One electron in FH₃¹¹⁺, with neighbouring nuclei 0.5 bohr apart

Nuclei of charges 9, 1, 1 and 1 are fixed at the corners of a regular tetrahedron of edge 0.5 bohr. In atomic units and in the continuum, an electron has h = −∇²/2 − Σ Zₖ/rₖ. Bound its lowest level E.

Final and intermediate bounds are rounded outwards (lower ones down, upper ones up), with their coefficients rounded in the safe direction. Gaps come from the printed bounds.

1. The united atom. With kinetic shares 3/4, 1/12, 1/12, 1/12, h is an average of atoms of charge 12, so E ≥ −12²/2 = −72.

2. One function on each nucleus. With K = (κ² − ∇²)/2, each 1/rₖ is K/κ on e^(−κrₖ) and at most K/(2κ) on its K-orthogonal complement (Coulomb Sturmians). In K's inner product their normalized overlap is S = (1 + κd)e^(−κd) at distance d. So h's nth level is at least −κ²/2 if Σ Zₖ + λₙ ≤ 2κ, where λₙ is the nth largest eigenvalue of SₖₗZₗ.
At κ = 10.6, S is at most 0.0315 (d = 0.5), and λ₁ is at most the largest row sum with the weights 1, 0.036, 0.036, 0.036:
nucleus 1: 9 + 0.108·0.0315 ≤ 9.004
nuclei 2, 3 and 4: 1 + (9.072·0.0315)/0.036 = 8.938
As 12 + 9.004 ≤ 2·10.6, E ≥ −10.6²/2 = −56.18.

3. A ball around each nucleus. For any vector field F, −∇² ≥ div F − F². Take F outward, of size Z(1 − x²) with x = r/a, in disjoint balls of radius a, and zero outside. In a ball that leaves the potential −W, with W ≤ Z²(1 − x²)²/2 + 2Zx/a + Σ Zₖ/(dₖ − ax), summed over the other nuclei at distances dₖ. That sum is convex, so it lies below its chord. The resulting quartic is convex for x ≥ 0.6, and below that x² − x⁴/2 ≥ 0.82x². Outside the balls the attraction is harmonic, so it peaks on a surface, where it's below W. Hence E ≥ −max W.
Nucleus 1, a = 0.35: the chord runs from 3/0.5 = 6 to 3/0.15 = 20, so
W ≤ 46.5 + 65.43x − 81x² + 81x⁴/2 ≤ max(46.5 + 65.43²/(4·66.42), 71.43) = 71.43.
Nuclei 2, 3 and 4, a = 0.15: the chord runs from 11/0.5 = 22 to 11/0.35 ≤ 31.43, so
W ≤ 22.5 + 22.77x − x² + x⁴/2 ≤ max(22.5 + 0.6·22.77 − 0.36·0.82, 44.77) = 44.77.
So E ≥ −71.43.

4. A trial state. Put e^(−s) at nucleus 1, with s = 9r. Its kinetic energy is (1/2)·9², and its potential is 9·v(s), with v = 1/s − (1/s + 1)e^(−2s).
Charge 9 at the centre: v = 1.
Charge 3 at distance 0.5: s = 4.5 and v ≥ 0.22207.
So E ≤ (1/2)·9² − 9·(9 + 3·0.22207) ≤ −46.49.

Result: −56.18 ≤ E ≤ −46.49. Relative to the trial state's total binding, 46.49, the gaps are 54.9% (united atom), 20.8% (Sturmians) and 53.6% (balls). The nuclei repel by 30/0.5 = 60, so the total is at least 3.82, above the −81/2 of separated nuclei.

Second case. Nuclei of charges 9, 1, 1 and 1 are fixed at the corners of a regular tetrahedron of edge 0.8 bohr.

1. The united atom. As in the last case.

2. A ball around each nucleus.
Nucleus 1, a = 0.56: the chord runs from 3/0.8 = 3.75 to 3/0.24 = 12.5, so
W ≤ 44.25 + 40.90x − 81x² + 81x⁴/2 ≤ max(44.25 + 40.90²/(4·66.42), 44.65) ≤ 50.55.
Nuclei 2, 3 and 4, a = 0.24: the chord runs from 11/0.8 = 13.75 to 11/0.56 ≤ 19.65, so
W ≤ 14.25 + 14.24x − x² + x⁴/2 ≤ max(14.25 + 0.6·14.24 − 0.36·0.82, 27.99) = 27.99.
So E ≥ −50.55.

3. A trial state. Put e^(−s) at nucleus 1, with s = 9r. Its kinetic energy is (1/2)·9², and its potential is 9·v(s), with v = 1/s − (1/s + 1)e^(−2s).
Charge 9 at the centre: v = 1.
Charge 3 at distance 0.8: s = 7.2 and v ≥ 0.13888.
So E ≤ (1/2)·9² − 9·(9 + 3·0.13888) ≤ −44.24.

Result: −50.55 ≤ E ≤ −44.24. Relative to the trial state's total binding, 44.24, the gaps are 62.7% (united atom) and 14.3% (balls). The nuclei repel by 30/0.8 = 37.5, so the total is at least −13.05, above the −81/2 of separated nuclei.

Third case. Nuclei of charges 9, 1, 1 and 1 are fixed at the corners of a regular tetrahedron of edge 1.65 bohr.

1. The united atom. As in the last case.

2. A ball around each nucleus.
Nucleus 1, a = 1.155: the chord runs from 3/1.65 ≤ 1.819 to 3/0.495 ≤ 6.061, so
W ≤ 42.319 + 19.83x − 81x² + 81x⁴/2 ≤ max(42.319 + 19.83²/(4·66.42), 21.649) ≤ 43.80.
Nuclei 2, 3 and 4, a = 0.495: the chord runs from 11/1.65 ≤ 6.667 to 11/1.155 ≤ 9.524, so
W ≤ 7.167 + 6.898x − x² + x⁴/2 ≤ max(7.167 + 0.6·6.898 − 0.36·0.82, 13.565) ≤ 13.57.
So E ≥ −43.8.

3. A trial state. Put e^(−s) at nucleus 1, with s = 9r. Its kinetic energy is (1/2)·9², and its potential is 9·v(s), with v = 1/s − (1/s + 1)e^(−2s).
Charge 9 at the centre: v = 1.
Charge 3 at distance 1.65: s = 14.85 and v ≥ 0.067340.
So E ≤ (1/2)·9² − 9·(9 + 3·0.067340) ≤ −42.31.

Result: −43.8 ≤ E ≤ −42.31. Relative to the trial state's total binding, 42.31, the gaps are 70.2% (united atom) and 3.5% (balls). The nuclei repel by 30/1.65 ≥ 18.18, so the total is at least −25.62, above the −81/2 of separated nuclei.